Raising a lower bound with batches of operators: 6 electrons in 5 orbitals of dihydroxycarbene with its O1–C and C–O3 bonds stretched to 1.85 Å

Dihydroxycarbene (CH₂O₂, SMILES O[C]O, with its heavy atoms numbered from the left), with its O1–C and C–O3 bonds stretched from 1.29 to 1.85 Å. Bond lengths in Å: O1–H4 0.99. We keep 6 electrons in 5 localized RHF/cc-pVDZ orbitals, and freeze the other 18. Filled in the mean field: 1 = σ(O1–H4), 2 = p(O1), 3 = s(C). Empty: 4 = p(C), 5 = σ*(O1–H4).

Let a_p and b_p remove an up and a down electron from orbital p, and E_pq = a_p†a_q + b_p†b_q. Then H = Σ h_pq E_pq + ½ Σ (pq|rs) (E_pq E_rs − δ_qr E_ps) is defined by these rounded integrals, with h_pq = h_qp and (pq|rs) = (qp|rs) = (rs|pq). Any others are set to zero. That can drop small repulsion integrals, apart from their mean field, which we add to h. With that and the rounding, this H is only a model of the active space. Energies are in millihartree.
h11 = −3454, h22 = −2960, h33 = −2324, h44 = −2045, h55 = −2188, h13 = 6, h15 = −448, h24 = 157, h35 = 6
(11|11) = 843, (11|22) = 632, (11|33) = 224, (11|44) = 254, (11|55) = 698, (22|22) = 729, (22|33) = 260, (22|44) = 290, (22|55) = 537, (33|33) = 646, (33|44) = 565, (33|55) = 209, (44|44) = 583, (44|55) = 233, (55|55) = 663
(12|12) = 57, (14|14) = 3, (15|15) = 176, (23|23) = 3, (24|24) = 29, (25|25) = 24, (34|34) = 107, (45|45) = 2
(11|13) = 2, (11|15) = 100, (11|24) = −79, (11|35) = −9, (22|13) = −3, (22|15) = 162, (22|24) = −92, (22|35) = −5, (33|13) = −4, (33|15) = 26, (33|24) = 49, (33|35) = 18, (44|13) = −4, (44|15) = 31, (44|24) = 48, (44|35) = 14, (55|13) = 3, (55|15) = 24, (55|24) = −64, (55|35) = −9
(12|14) = −12, (12|25) = 28, (12|34) = 4, (12|45) = −7, (13|15) = −4, (14|25) = −6, (14|45) = 2, (15|24) = −30, (15|35) = 2, (23|34) = 17, (24|35) = 3, (25|45) = −5, (34|45) = 4

E₀ is the lowest energy of this finite-basis H for N↑ = 3 up and N↓ = 3 down electrons. Write u_p = a_p†a_p and d_p = b_p†b_p for the occupations. ⟨H⟩ is linear in the moments, the expectation values of normal-ordered products, which make up the reduced density matrices (RDMs). As H is real, we can take the state to be real, so that a product and its adjoint have the same moment. We also average every state over exchanging up and down, so that ⟨d1⟩ = ⟨u1⟩ and so on. Minimizing ⟨H⟩ over all values of the moments that meet a chosen set of necessary conditions is a semidefinite program, and gives a lower bound (the variational 2-RDM method, or bootstrap).

The N-representability conditions that we impose are:
- Sum rules: ⟨(N↑ − 3)X⟩ = ⟨(N↓ − 3)X⟩ = 0, where X is 1, a_p†a_q or b_p†b_q.
- Box bounds: a product of occupations has a moment between 0 and 1, and any other moment is within ±0.5.
- ⟨A†A⟩ ≥ 0 for each single operator A that is a product of one or two creators or annihilators.
- The square O†O has ⟨O†O⟩ ≥ 0 for every real combination O of the operators in a chosen basis, so that their moment matrix ⟨A†B⟩ is positive semidefinite. It has a block for each way of changing N↑ and N↓, up to exchanging them: a†a (with b†b and 1), a†b, aa, ba, a†a†, a†b†, a and a†. Complete blocks give the P (pair), Q (hole pair) and G (particle–hole) conditions.

This H is small enough to diagonalize, so we do that first. To make a trial state, we take the main kets of the exact lowest state, and optimize and round their amplitudes. This trial state, which we don't normalize, gives an upper bound. In its kets, pq creates the singlet pair a_p†b_q† + a_q†b_p†, and pp creates a_p†b_p†.
ψ = 100|11 22 33⟩ − 15|11 22 44⟩ − 9|22 33 55⟩ − 2|11 33 44⟩ + 2|15 24 33⟩ − |11 33 55⟩ + |22 44 55⟩
Its energy is U ≈ −10948.232, and its correlation energy, counted from its first ket, is 34. The orbitals hold 1.98, 2.00, 1.96, 0.05 and 0.02 electrons, each rounded separately. By the gap we mean U minus the lower bound, and by a gain or loss a rise or fall of the lower bound. We also solve with complete blocks beforehand, and use that bound and E₀ to judge our progress and decide when to stop.

We start from the 105 operators that come nearest to annihilating ψ, and add 9 by a quick search that, after each solve, takes the candidate with the highest estimated gain per operator. That gives this basis:
Block a†a: all but the constant, u1, u2, u3, a4†a1, a4†a3, a5†a3, d1, d2, d3, b4†b1, b4†b2, b4†b3, b5†b2 and b5†b3
Block a†b: all but a4†b1, a4†b2, a4†b3, a5†b1, a5†b2 and a5†b3
Block aa: all but a2a1, a3a1 and a3a2
Block ba: all but b1a1, b2a1, b3a1, b1a2, b2a2, b3a2, b1a3 and b2a3
Block a†a†: all but a3†a5† and a4†a5†
Block a†b†: all but a3†b5†, a5†b3† and a5†b4†
Block a: a4, a5
Block a†: a1†, a2†, a3†
The bound is then −10958.98.

For a large molecule, one solve for each operator is too slow, so here we add batches of up to 4. A candidate is an operator or small group that would give its block a negative eigenvalue at the minimizer, and its square is that of the lowest eigenvector. In each round we shortlist up to 80 candidates, by cheap estimates that use ψ. Choices are made before rounding, and ties or very near ties are broken arbitrarily. Gains, losses and computed bounds follow from the rounded gaps, so a very small gain or loss shows as zero. Moments, matrix entries, weights and other diagnostics are each rounded from unrounded values, so they can disagree in the last digits, or show as zero when small. Numbers are computed in floating point unless they are called proved. Proved bounds are rounded outwards, and the windows between them come from the printed numbers, as do percentages. By the minimizer we mean the optimal moments, taken near their analytic centre if they aren't unique.

If a square averages to −v at the minimizer, forcing it up to zero should raise the bound by about kv²/2, where k is its stiffness. A new operator often gains more than that, since it allows other squares too. One extra solve gives the stiffness of every square: 1/k = gᵀ(∇²Φ)⁻¹g, where g is the gradient of that average with respect to the independent moments, and Φ = −μ Σ log det is the interior-point solver's barrier, summed over the blocks and scalar inequalities, at the central path's point with μ = gap/200.

Candidates can overlap, if they push the minimizer the same way. With C_ij = g_iᵀ(∇²Φ)⁻¹g_j, the overlap of two is C_ij/√(C_ii C_jj), and a batch's joint estimate is the maximum of w·v − wᵀCw/2 over weights w ≥ 0. We fill batches in several ways: by violation per operator, by estimate per operator, by whatever adds most to the joint estimate per operator, and by estimate within each of the two most promising blocks, if that gives a full batch that is new. We then solve again for each batch and keep the best. The gains of single candidates and pairs are shown only for comparison, and the pairs are mostly those with the lowest and highest overlaps.

The dual solution is a certificate: it writes ⟨H⟩ as the bound plus nonnegative terms, such as weighted squares. A term's slack is its value in ψ, so the slacks add up to the gap and show where the bound, or ψ, falls short. In a tight certificate, an operator's square can therefore have a large weight only if the operator nearly annihilates ψ. A certificate's split into squares isn't unique, so squares that we quote in different places can come from different splits.

Round 1. The gap is 10.75.
Slack in each block or other part of the certificate, leaving out any that rounds to zero: a†a 2.5, a†b 4.0, ba 0.4, a†a† 0.5, a†b† 3.4.
Terms with most slack, taking at most one from each block: the square of a4†b5 − 0.31 a2†b1 + 0.3 a2†b3 + 0.23 a2†b5 + … with weight 479 has 3.5; the square of a1†a5 + 0.79 b1†b5 − 0.53 b2†b4 − 0.19 a3†a5 + … with weight 271 has 2.0.
The candidates in any of the batches:
add | lowest eigenvector of the enlarged matrix | eigenvalue −v | eigenvector's square in ψ | k | kv²/2 | gain
u2 | 0.6 a1†a5 + 0.6 b1†b5 − 0.4 b2†b4 + 0.07 u2 + … | −0.0043 | 0.0085 | 31000 | 0.29 | 0.99
a4†a3 | 0.7 a2†a5 − 0.5 b3†b4 − 0.4 b2†b5 − 0.1 a4†a3 + … | −0.011 | 0.0075 | 2400 | 0.15 | 0.67
d2 | 0.6 b1†b5 + 0.6 a1†a5 − 0.4 b2†b4 + 0.07 d2 + … | −0.0045 | 0.0089 | 28000 | 0.28 | 1.01
b4†b2 | 0.6 a3†a5 + 0.6 b3†b5 − 0.3 a1†a5 + 0.1 b4†b2 + … | −0.012 | 0.024 | 6000 | 0.43 | 1.24
b4†b3 | 0.7 b2†b5 − 0.6 a3†a4 − 0.3 a2†a5 − 0.2 b4†b3 + … | −0.014 | 0.010 | 2900 | 0.28 | 0.80
b5†b3 | 0.7 b2†b4 + 0.6 a2†a4 + 0.2 b3†b5 + 0.1 b5†b3 + … | −0.0082 | 0.016 | 3400 | 0.11 | 0.51
a4†b1 | a4†b5 + 0.3 a2†b5 − 0.1 a2†b1 + 0.04 a4†b1 + … | −0.00093 | 0.0080 | 370000 | 0.16 | 0.32
b1a1 | b5a5 + 0.1 b1a1 + 0.06 b5a1 + 0.06 b1a5 + … | −0.0058 | 0.0012 | 17000 | 0.29 | 0.59
b3a1 | b4a4 + 0.1 b3a3 + 0.1 b4a2 + 0.01 b3a1 + … | −0.000078 | 0.0015 | 420000 | <0.01 | 0.01
b2a2 | 0.9 b4a4 + 0.3 b5a5 − 0.2 b5a1 + 0.04 b2a2 + … | −0.0013 | 0.0015 | 100000 | 0.08 | 0.22
b1a3 | b4a4 + 0.1 b3a3 + 0.1 b4a2 + 0.01 b1a3 + … | −0.000078 | 0.0015 | 420000 | <0.01 | 0.01
Some pairs of them:
one | other | overlap | gain from both
u2 | d2 | 1.00 | 1.09
a4†a3 | b4†b3 | 0.94 | 0.84
b5†b3 | a4†b1 | −0.24 | 0.83
b3a1 | b1a3 | 1.00 | 0.01
The batches:
filled by | candidates | sum of estimates | joint estimate | gain
most violated | b4†b3; b4†b2; a4†a3; b5†b3 | 0.97 | 0.53 | 1.78
highest estimates | b4†b2; b4†b3; b1a1; u2 | 1.29 | 1.3 | 3.30
best joint estimate | b4†b2; d2; b1a1; a4†b1 | 1.16 | 1.3 | 3.04
block a†a only | b4†b2; b4†b3; u2; d2 | 1.28 | 1.0 | 2.68
block ba only | b1a1; b2a2; b3a1; b1a3 | 0.37 | 0.33 | 1.05
We keep u2, b4†b2, b4†b3 and b1a1.

Round 2. The gap is 7.45.
Terms with most slack: the square of a4†b5 + 0.25 a2†b5 − 0.17 a2†b1 + 0.12 a1†b4 + … with weight 361 has 2.8; the square of b1†b5 + 0.9 a1†a5 − 0.29 a2†a4 − 0.23 u5 + … with weight 377 has 0.9; the square of a1†b2† + 0.6 a5†b2† + 0.56 a2†b1† − 0.3 a4†b3† + … with weight 283 has 0.7.
The candidates in any of the batches:
add | eigenvector | −v | in ψ | k | kv²/2 | gain
1 | 0.6 a1†a5 + 0.4 u2 + 0.4 d5 − 0.4 + … | −0.0033 | 0.0016 | 100000 | 0.54 | 1.73
u1 | 0.6 a1†a5 − 0.4 u5 − 0.3 u1 + 0.3 u2 + … | −0.0021 | 0.0021 | 59000 | 0.13 | 0.68
u3 | 0.5 d5 + 0.5 a1†a5 + 0.4 u2 − 0.4 u3 + … | −0.0089 | 0.0028 | 21000 | 0.83 | 2.87
d2 | 0.4 u2 − 0.4 d2 − 0.4 u5 + 0.4 d5 + … | −0.0046 | 0.00079 | 18000 | 0.19 | 0.43
d3 | 0.5 u2 − 0.5 d3 − 0.3 d4 + 0.3 b1†b5 + … | −0.0093 | 0.0033 | 18000 | 0.78 | 2.68
b2a2 | 0.8 b4a4 + 0.6 b5a5 + 0.1 b3a3 + 0.05 b2a2 + … | −0.0027 | 0.0016 | 110000 | 0.40 | 0.51
Some pairs of them:
one | other | overlap | gain from both
1 | d2 | 0.78 | 1.75
u1 | d2 | 0.58 | 0.88
u1 | d3 | −0.51 | 4.84
u3 | d3 | 0.80 | 3.00
The batches:
filled by | candidates | sum of estimates | joint estimate | gain
most violated | d3; u3; d2; 1 | 2.34 | 1.4 | 4.98
highest estimates | u3; d3; 1; b2a2 | 2.55 | 1.8 | 5.31
best joint estimate | u3; u1; b2a2; d3 | 2.14 | 2.4 | 5.31
We keep the constant, u3, d3 and b2a2. To see why u3 and the constant go together, note that u3|11 22 33⟩ = |11 22 33⟩. So this ket of ψ is annihilated by u3 − 1. Its square averages to 0.022 in ψ, against 1.0 for u3 alone. The new certificate has u3 in the square of u3 + 0.98 u4 + 0.76 u2 − 2.19 + …, with weight 540.

Round 3. The gap is 2.142.
The candidates in any of the batches:
add | eigenvector | −v | in ψ | k | kv²/2 | gain
a4†a1 | 0.8 b2†b5 − 0.3 a2†a5 − 0.2 a2†a1 − 0.03 a4†a1 + … | −0.0010 | 0.0025 | 130000 | 0.065 | 0.120
a5†a3 | 0.6 b1†b5 + 0.6 b2†b4 + 0.3 a3†a5 + 0.04 a5†a3 + … | −0.00094 | 0.0022 | 180000 | 0.080 | 0.244
b5†b3 | 0.6 a1†a5 + 0.6 a2†a4 + 0.3 b3†b5 + 0.04 b5†b3 + … | −0.00095 | 0.0022 | 180000 | 0.081 | 0.229
a4†b2 | 0.7 a2†b4 − 0.5 a5†b5 − 0.3 a3†b3 − 0.022 a4†b2 + … | −0.00025 | 0.00035 | 170000 | 0.005 | 0.010
a4†b3 | 0.7 a3†b4 + 0.7 a2†b5 − 0.1 a4†b3 + 0.06 a1†b4 + … | −0.0053 | 0.00086 | 6800 | 0.10 | 0.109
a5†b1 | 0.7 a1†b5 − 0.6 a2†b4 − 0.3 a2†b2 − 0.08 a5†b1 + … | −0.0021 | 0.00059 | 56000 | 0.12 | 0.204
a5†b2 | 0.9 a2†b3 + 0.4 a2†b5 + 0.2 a3†b2 − 0.011 a5†b2 + … | −0.000081 | 0.0019 | 190000 | 0.001 | 0.005
a5†b4† | 0.5 a1†b2† + 0.5 a2†b1† − 0.4 a2†b3† − 0.05 a5†b4† + … | −0.0018 | 0.0030 | 120000 | 0.19 | 0.216
Some pairs of them:
one | other | overlap | gain from both
a4†a1 | a5†b1 | 0.44 | 0.248
a5†a3 | b5†b3 | 1.00 | 0.290
b5†b3 | a5†b1 | −0.13 | 0.389
a5†b1 | a5†b2 | −0.19 | 0.216
The batches:
filled by | candidates | sum of estimates | joint estimate | gain
most violated | a4†b3; a5†b1; a5†b4†; a4†a1 | 0.475 | 0.36 | 0.412
highest estimates | a5†b4†; a5†b1; a4†b3; b5†b3 | 0.491 | 0.42 | 0.515
best joint estimate | a5†b4†; a5†b1; a5†a3; a4†b3 | 0.490 | 0.42 | 0.530
block a†b only | a5†b1; a4†b3; a4†b2; a5†b2 | 0.226 | 0.26 | 0.462
We keep a5†a3, a4†b3, a5†b1 and a5†b4†.

With 12 operators added, the bound is −10949.844 and the gap is 1.612. We stop here, because little is left to gain in this way.

To judge what completing one block would gain, we can add up kv²/2 over the negative eigenvectors that it would have at the last minimizer:
block | lowest eigenvalue | Σ kv²/2 | gain
a†a | −0.00062 | 0.025 | 0.078
a†b | −0.0011 | 0.048 | 0.055
aa | 0.0005 | 0 | 0.000
ba | −0.000036 | 0.002 | 0.005
a†a† | −0.00013 | 0.006 | 0.028
a†b† | −0.00026 | 0.004 | 0.011
Completing every block, which gives all of P, Q and G, would leave a gap of 1.434. Adding the T1 and T2 conditions as well, ⟨O†O + OO†⟩ ≥ 0 for every cubic O, would leave 0.664.

Call an orbital full if it holds over 1.5 electrons in ψ, empty if under 0.5, and otherwise half-full. This is what the bound loses when a whole class of operators is taken out of the basis, leaving aside the constant and any linear operators:
takes electrons from | puts them into | operators | loss
full | full | 24 | 6.36
empty | full | 18 | 64.1
full | empty | 9 | 59.3
empty | empty | 12 | 5.74
empty, full | – | 18 | 0.040
empty, empty | – | 5 | 0.446
full, full | – | 3 | 0.446
– | full, full | 12 | 7.03
– | empty, full | 15 | 1.198
– | empty, empty | 4 | 4.59

The sum-of-squares certificate for the conditions that we chose, rounded to rational numbers and verified in exact arithmetic, proves E₀ ≥ −10949.845. These are some of its main squares:
weight | operator | slack
743 | b1†b5 + 0.45 a1†a5 + 0.27 u2 − 0.45 + … | 0.17
537 | a1†a5 − 0.88 u4 − 0.88 u3 + 1.96 + … | 0.46
391 | a3†b3† + 0.16 a4†b4† + 0.05 a2†b4† + 0.05 a4†b2† + … | 0.02
288 | b4a4 + 0.15 b3a3 + 0.03 b2a2 + … | 0.07
217 | a1†b1† + 0.09 a5†b5† + … | 0.004
186 | b5a5 − 0.1 b5a1 − 0.1 b1a5 + 0.09 b1a1 + … | 0.05
Since b1†b5 puts an electron into the nearly full σ(O1–H4), it nearly annihilates ψ, and its square averages to only 0.0087 there.
Since a1†a5 puts an electron into the nearly full σ(O1–H4), it nearly annihilates ψ, and its square averages to only 0.0087 there.
Note that a3†b3†|11 22 44⟩ = a4†b4†|11 22 33⟩. These kets have amplitudes −15 and 100 in ψ, so they cancel in a3†b3† + 0.15 a4†b4†. Its square averages to 0.00001 in ψ, against 0.022 for a3†b3† alone.

With the trial state, we have proved −10949.845 ≤ E₀ ≤ −10948.232, a window of 1.613, or 4.7% of ψ's correlation energy. Our earlier diagonalization gave E₀ ≈ −10948.893, so the lower bound is off by 0.952 and the upper by 0.661.